The order of the low levels of BHeH⁶⁺ (line with spacings R and 2R, R = 1 bohr)

Two electrons move in the continuum around fixed nuclei: H, B and He lie on a line in that order, with spacings R and 2R, where R = 1. In atomic units Ĥ = h₁ + h₂ + 1/r₁₂, with h = −∇²/2 − 1/r_H − 5/r_B − 2/r_He. Energies omit the nuclear repulsion, 5/1 + 10/2 + 2/3 ≈ 10.667. The point group is C∞v, of whose rotations about the z axis only multiples of 45° are used to sort the states. Levels are numbered 1¹Σ⁺, 2¹Σ⁺, … in each sector. How much of their order can be proved?

Bounds are rounded outwards (lower ones down, upper ones up). Gaps come from the printed numbers.

The states of h below −2.02 are counted by the eigenvalues above 1 of its Birman–Schwinger kernel. Expanding that in 1518 Sturmians, with a bound on the rest, shows that eigenvalue number 19 is at most 0.962, so there are only 18: 8×σ + 4×π + δ. Gaussian orbitals |i⟩ approximate those, and 6×σ + 3×π + δ more allow for correlation. Bounds on their residuals prove h ≥ Σ eᵢ|i⟩⟨i| − 2.02(1 − P), where P projects on all 32. These are the main ones used below, with their radius about the centre of charge, their mean inverse distance from each kind of centre (which shows where they sit) and their e:

orbital | √⟨r²⟩ | ⟨1/r_H⟩ | ⟨1/r_B⟩ | ⟨1/r_He⟩ | e
1σ | 0.513 | 1.00 | 5.00 | 0.50 | −14.503
2σ | 1.22 | 1.29 | 1.20 | 0.69 | −5.490
3σ | 1.38 | 0.90 | 1.11 | 0.95 | −5.200
1π | 1.08 | 0.82 | 1.32 | 0.48 | −4.882
4σ | 1.5 | 0.49 | 0.92 | 1.53 | −4.326
2π | 1.8 | 0.55 | 0.65 | 0.65 | −3.057
5σ | 1.9 | 0.87 | 0.75 | 0.49 | −2.948
1δ | 1.9 | 0.55 | 0.66 | 0.42 | −2.711

Without repulsion a configuration has its bare energy, the sum of its e. A state with an electron outside P is only known to lie above −14.503 − 2.02 = −16.523, a ceiling on every bound from these orbitals. Bazley's projection restores part of the repulsion: by Cauchy–Schwarz, 1/r₁₂ is at least the operator that is (Q r₁₂ Q)⁻¹ on a set Q of configurations and 0 elsewhere, so that replacement lowers every level. Here Q holds all 1024 products, and the true Ĥ in the same space gives upper bounds (21 s). Each gap is relative to the level's distance below the one-electron ion at −14.502.

level | leading configuration (uncertified) | its bare energy | lower | upper | gap
1¹Σ⁺ | (1σ)² 98% | −14.503 − 14.503 = −29.006 | −26.269 | −26.024 | 2.1%
1³Σ⁺ | 1σ 2σ 60% | −14.503 − 5.490 = −19.993 | −19.094 | −19.085 | 0.20%
2¹Σ⁺ | 1σ 2σ 54% | −14.503 − 5.490 = −19.993 | −19.060 | −19.044 | 0.35%
2³Σ⁺ | 1σ 3σ 63% | −14.503 − 5.200 = −19.703 | −18.799 | −18.781 | 0.42%
3¹Σ⁺ | 1σ 3σ 55% | −14.503 − 5.200 = −19.703 | −18.662 | −18.607 | 1.3%
1³Π | 1σ 1π 97% | −14.503 − 4.882 = −19.385 | −18.279 | −18.263 | 0.43%
1¹Π | 1σ 1π 95% | −14.503 − 4.882 = −19.385 | −18.177 | −18.140 | 1.0%
3³Σ⁺ | 1σ 4σ 92% | −14.503 − 4.326 = −18.829 | −18.039 | −18.020 | 0.54%
4¹Σ⁺ | 1σ 4σ 86% | −14.503 − 4.326 = −18.829 | −17.932 | −17.885 | 1.4%
2³Π | 1σ 2π 97% | −14.503 − 3.057 = −17.560 | −16.962 | −16.931 | 1.3%
2¹Π | 1σ 2π 97% | −14.503 − 3.057 = −17.560 | −16.953 | −16.919 | 1.4%
4³Σ⁺ | 1σ 5σ 89% | −14.503 − 2.948 = −17.451 | −16.797 | −16.768 | 1.3%
5¹Σ⁺ | 1σ 5σ 88% | −14.503 − 2.948 = −17.451 | −16.784 | −16.749 | 1.6%
1³Δ | 1σ 1δ over 99% | −14.503 − 2.711 = −17.214 | −16.609 | −16.564 | 2.2%
1¹Δ | 1σ 1δ over 99% | −14.503 − 2.711 = −17.214 | −16.608 | −16.561 | 2.3%

The same calculation puts every other level at −16.541 or above, so exactly 5·1 + 3·2 + 4·3 + 3·6 = 41 states lie lower, counting each level's spin and spatial degeneracy. The proved order is 1¹Σ⁺ < 1³Σ⁺ < 2¹Σ⁺ < 2³Σ⁺ < 3¹Σ⁺ < 1³Π < 1¹Π < 3³Σ⁺ < 4¹Σ⁺ < {2³Π, 2¹Π} < {4³Σ⁺, 5¹Σ⁺} < {1³Δ, 1¹Δ}, with overlapping enclosures in braces.

Separate Temple–Lehmann bounds with correlated Gaussians narrow 1¹Σ⁺ to [−26.0350853, −26.0350668], 1³Σ⁺ to [−19.08836, −19.08650], 2¹Σ⁺ to [−19.0476, −19.0452], 3¹Σ⁺ to [−18.6201, −18.6174], 1³Π to [−18.265331, −18.264769] and 4¹Σ⁺ to [−17.8992, −17.8932].

Where one configuration makes up at least half of both a triplet and a singlet of the same symmetry, the best of these enclosures test Hund's rule. The means are those of the pure configuration in each spin:

configuration | levels | ⟨r₁₂⟩ | ⟨1/r₁₂⟩ | singlet − triplet | lower level
1σ 2σ | 1³Σ⁺, 2¹Σ⁺ | 1.13, 1.08 | 1.08, 1.24 | [0.03890, 0.04316] | triplet
1σ 3σ | 2³Σ⁺, 3¹Σ⁺ | 1.39, 1.38 | 0.865, 1.04 | [0.1609, 0.1816] | triplet
1σ 1π | 1³Π, 1¹Π | 1.02, 0.957 | 1.18, 1.38 | [0.087769, 0.125331] | triplet
1σ 4σ | 3³Σ⁺, 4¹Σ⁺ | 1.67, 1.66 | 0.772, 0.896 | [0.1208, 0.1458] | triplet
1σ 2π | 2³Π, 2¹Π | 1.81, 1.81 | 0.645, 0.657 | [−0.022, 0.043] | undecided
1σ 5σ | 4³Σ⁺, 5¹Σ⁺ | 1.71, 1.70 | 0.727, 0.756 | [−0.016, 0.048] | undecided
1σ 1δ | 1³Δ, 1¹Δ | 1.76, 1.76 | 0.660, 0.665 | [−0.044, 0.048] | undecided